Inner projections for two particles on a 3-sphere, with softened dipolar repulsion

Two spin-½ fermions on the surface of a 3-sphere in ℝ⁴ have H = −½(∇₁² + ∇₂²) + V, with V = 10/(1 + r³) along the chord r, for unit radius. E is the lowest level of symmetry ¹Fᵉ, whose states are functions of r times (ζ₁z₂ − ζ₂z₁)(ζ₁² − ζ₂²), with ζ = x + iy.

Bounds are rounded outwards (lower ones down, upper ones up). Gaps come from the printed numbers.

Write the state as f(r) times the free state with orbital momenta 1 and 3. On f, H = 9 + K + V, and means ⟨…⟩ have the weight r⁶(4 − r²)^(5/2) on [0, 2]. Here Krᵏ = ¼k(k + 12) rᵏ − k(k + 5) rᵏ⁻², so Kr² = −14 + 7r² and Kr³ = −24r + (45/4)r³. Its levels are 0, 7, 16, … ⟨Krᵏ⟩ = 0 and ⟨r⟩ = μ = (65536/15015)/π ≈ 1.389328 give ⟨r²⟩ = 2, ⟨r³⟩ = (32/15)μ, ⟨r⁴⟩ = 9/2, ⟨r⁵⟩ = (256/51)μ, ⟨r⁶⟩ = 11, ⟨r⁷⟩ = (4096/323)μ, ⟨r⁸⟩ = 143/5 and ⟨r⁹⟩ = (32768/969)μ.

Schwarz's inequality gives V ≥ |g⟩⟨g|/⟨g²/V⟩ for any g. Choosing g = (K − ε)f makes this weaker repulsion solvable: it lifts as many of K's levels above ε as the quadratic form G = ⟨fg⟩ + ⟨g²/V⟩ has negative directions. Try f = 1, with Kf = 0 and 1/V = (1 + r³)/10:
⟨(1 + r³)f²⟩ = ⟨1 + r³⟩ = 1 + (32/15)μ.
So G ≈ 0.39639ε² − ε, negative from 0 to 2.523. Hence E − 9 ≥ 2.522.

At ε = 2.765, one level must be lifted:
f = 1 + 0.78r² − 0.15r³
g = −13.685 + 3.6r + 3.3033r² − 1.27275r³
⟨fg⟩ ≈ ⟨−13.685 + 3.6r − 7.371r² + 3.588r³ + 2.036574r⁴ − 1.48824r⁵ + 0.1909125r⁶⟩ ≈ −11.90514
⟨g²/V⟩ ≈ ⟨18.727923 − 9.8532r − 7.7451321r² + 24.589815r³ − 9.6784009r⁴ − 8.5859871r⁵ + 6.023882r⁶ + 0.17479909r⁷ − 0.84085502r⁸ + 0.16198926r⁹⟩ ≈ 11.90408.
G ≈ −0.00106 < 0, so E − 9 ≥ 2.765. Bazley's projection on 1, 2, 4, 8 and 16 of K's eigenfunctions gives 2.522, 2.7564, 2.765324, 2.76535147 and 2.765351663.

Building f from the first n of 1, r², r³, …, with Rayleigh–Ritz in the same, encloses E − 9. Gaps are relative to V's shift of this level, about 2.77.
n | lower | upper | gap | time
2 | 2.756 | 2.768 | 0.43% | 10 ms
3 | 2.765272 | 2.765365 | 0.0034% | 10 ms
4 | 2.765278 | 2.765360 | 0.0030% | 20 ms
6 | 2.76535120 | 2.76535170 | 1.8×10⁻⁵% | 20 ms
8 | 2.765351653 | 2.765351665 | 4.3×10⁻⁷% | 30 ms
So, with Bazley's lower bound, 11.765351663 ≤ E ≤ 11.765351665.